Building a superpotential for a Coulomb potential with core polarization, one function at a time

In the continuum in three dimensions, H = −½∇² + V(r) in atomic units, with V(r) = −1/r − 10/(r² + 1)². Bound the lowest level E with ℓ = 2 and with ℓ = 4 by factorizing H. Errors are relative to the binding energy.

Bounds are rounded outwards (lower ones down, upper ones up). Errors come from the printed numbers, unless stated otherwise.

For ℓ = 2 and any φ(r), let A = d/dr − 3/r + φ. On reduced radial functions H = ½A†A + L, where L = V + ½(φ′ + 6φ/r − φ²), so E ≥ inf L (Barta), as A†A ≥ 0. If the solution of Au = 0 has a finite norm and energy, it gives the upper bound ⟨L⟩. Maximizing inf L is a convex problem. Of 27 candidate terms, each step adds the one that does best and can be rounded and proved in interval arithmetic, with near ties going to the shorter formula. A few of the others, picked by rank, are compared with it, using unrounded and uncertified optima. The tables give each step's bounds, L at a few radii, and the time to round and prove the lower bound. Errors are measured from the middle of the node count's interval.

1. Alone, 1/(2 + r) leaves an error of 48%. Using 1/√r instead would make it 1.5 times as large, and using e^(−0.2r) instead would make it 1.6 times as large. With φ = 5.21/(2 + r), L = −1/r + 15.63/(r(2 + r)) − 16.17705/(2 + r)² − 10/(1 + r²)² ≥ −0.1012, tightest at r ≈ 0.92 and 5.9. Here u = r³ (2 + r)^(−5.21).
2. Adding r e^(−0.04r²) removes 60% of the error. That gain would be 69% as large with r/(4 + r²), 40% with 1/r and under 1% with 1/√r. With φ = 5.8/(2 + r) − 0.12r e^(−0.04r²), L = −1/r − 0.42e^(−0.04r²) + 0.0048r²e^(−0.04r²) + 17.4/(r(2 + r)) − 0.0072r²e^(−0.08r²) + 0.696r e^(−0.04r²)/(2 + r) − 19.72/(2 + r)² − 10/(1 + r²)² ≥ −0.0815, tightest at r ≈ 10. Here u = r³ (2 + r)^(−5.8) exp(−1.5e^(−0.04r²)).
3. Adding e^(−0.1r) removes 29% of the error. That gain would be 97% as large with 1/(5 + r), 92% with r/√(4 + r²) and 2.5% with 1/√r. With φ = 6.2/(2 + r) − 0.09r e^(−0.04r²) − 0.18e^(−0.1r), φ′ = −6.2/(2 + r)² + 0.0036(2r² − 25)e^(−0.04r²) + 0.018e^(−0.1r) and L ≥ −0.0776, tightest at r ≈ 1.0, 4.3 and 9.6.

A validated node count gives −0.06825 < E < −0.06824.
step | lower | error | upper | error | L(1) | L(3.8) | L(6.9) | L(11) | L(20) | time
1 | −0.1012 | 48% | −0.0526 | 23% | −0.0874 | −0.0768 | −0.0989 | −0.0780 | −0.0480 | 10 ms
2 | −0.0815 | 19% | −0.0651 | 4.6% | −0.0738 | −0.0755 | −0.0705 | −0.0807 | −0.0513 | 30 ms
3 | −0.0776 | 14% | −0.0650 | 4.8% | −0.0754 | −0.0762 | −0.0736 | −0.0760 | −0.0498 | 50 ms

Refitting without one term multiplies the final unrounded error by 11 (1/(2 + r)), 2.2 (r e^(−0.04r²)) and 1.4 (e^(−0.1r)). At step 3 the dual optimum (uncertified), the lowest-energy distribution that these terms can't rule out, puts probabilities 0.034, 0.622 and 0.344 at r ≈ 1.04, 4.13 and 9.79. Its ⟨r⟩ ≈ 5.97 and ⟨V⟩ ≈ −0.316 compare with the true 7.31 and −0.238.

For ℓ = 4, L = V + ½(φ′ + 10φ/r − φ²).

1. Alone, 1/√r leaves an error of 11%. Using 1/(5 + r) instead would make it 1.7 times as large, and using 1/r instead would make it 2.2 times as large. With φ = 1/√r, L = 4.75/r^(3/2) − 1.5/r − 10/(1 + r²)² ≥ −0.0222, tightest at r ≈ 22. Here u = r⁵ exp(−2√r).
2. Adding 1/(5 + r) removes 90% of the error. That gain would be 99% as large with e^(−0.05r). With φ = 2.33/√r − 7.97/(5 + r), L = 11.0675/r^(3/2) − 3.71445/r − 39.85/(r(5 + r)) + 18.5701/(√r (5 + r)) − 27.77545/(5 + r)² − 10/(1 + r²)² ≥ −0.02027, tightest at r ≈ 27. Here u = r⁵ (5 + r)^(7.97) exp(−4.66√r).
3. Adding r/√(10000 + r²) removes 96% of the error. That gain would be 99.7% as large with r e^(−0.05r). With φ = 1.86/√r − 5.8374/(5 + r) + 0.09748r/√(10000 + r²), φ′ = −0.93/r^(3/2) + 5.8374/(5 + r)² + 974.8/(10000 + r²)^(3/2) and L ≥ −0.0200591, tightest at r ≈ 16, 29 and 64.

A validated node count gives −0.020050983 < E < −0.020050982.
step | lower | error | upper | error | L(10) | L(19) | L(27) | L(36) | L(50) | time
1 | −0.0222 | 11% | −0.01912 | 4.6% | −0.0008 | −0.0217 | −0.0217 | −0.0197 | −0.0166 | 10 ms
2 | −0.02027 | 1.1% | −0.020037 | 0.070% | −0.02006 | −0.02004 | −0.02027 | −0.01998 | −0.01891 | 40 ms
3 | −0.0200591 | 0.040% | −0.02005083 | 0.00076% | −0.019654 | −0.0200567 | −0.0200588 | −0.0200559 | −0.0200537 | 0.1 s

At step 3 the dual optimum (uncertified), the lowest-energy distribution that these terms can't rule out, puts probabilities 0.235, 0.732 and 0.033 at r ≈ 15.7, 29.6 and 63.2. Its ⟨r⟩ ≈ 27.4 and ⟨V⟩ ≈ −0.0403 compare with the true 27.4 and −0.0403.

These factorizations alone put the excitation energy between 0.045 and 0.058.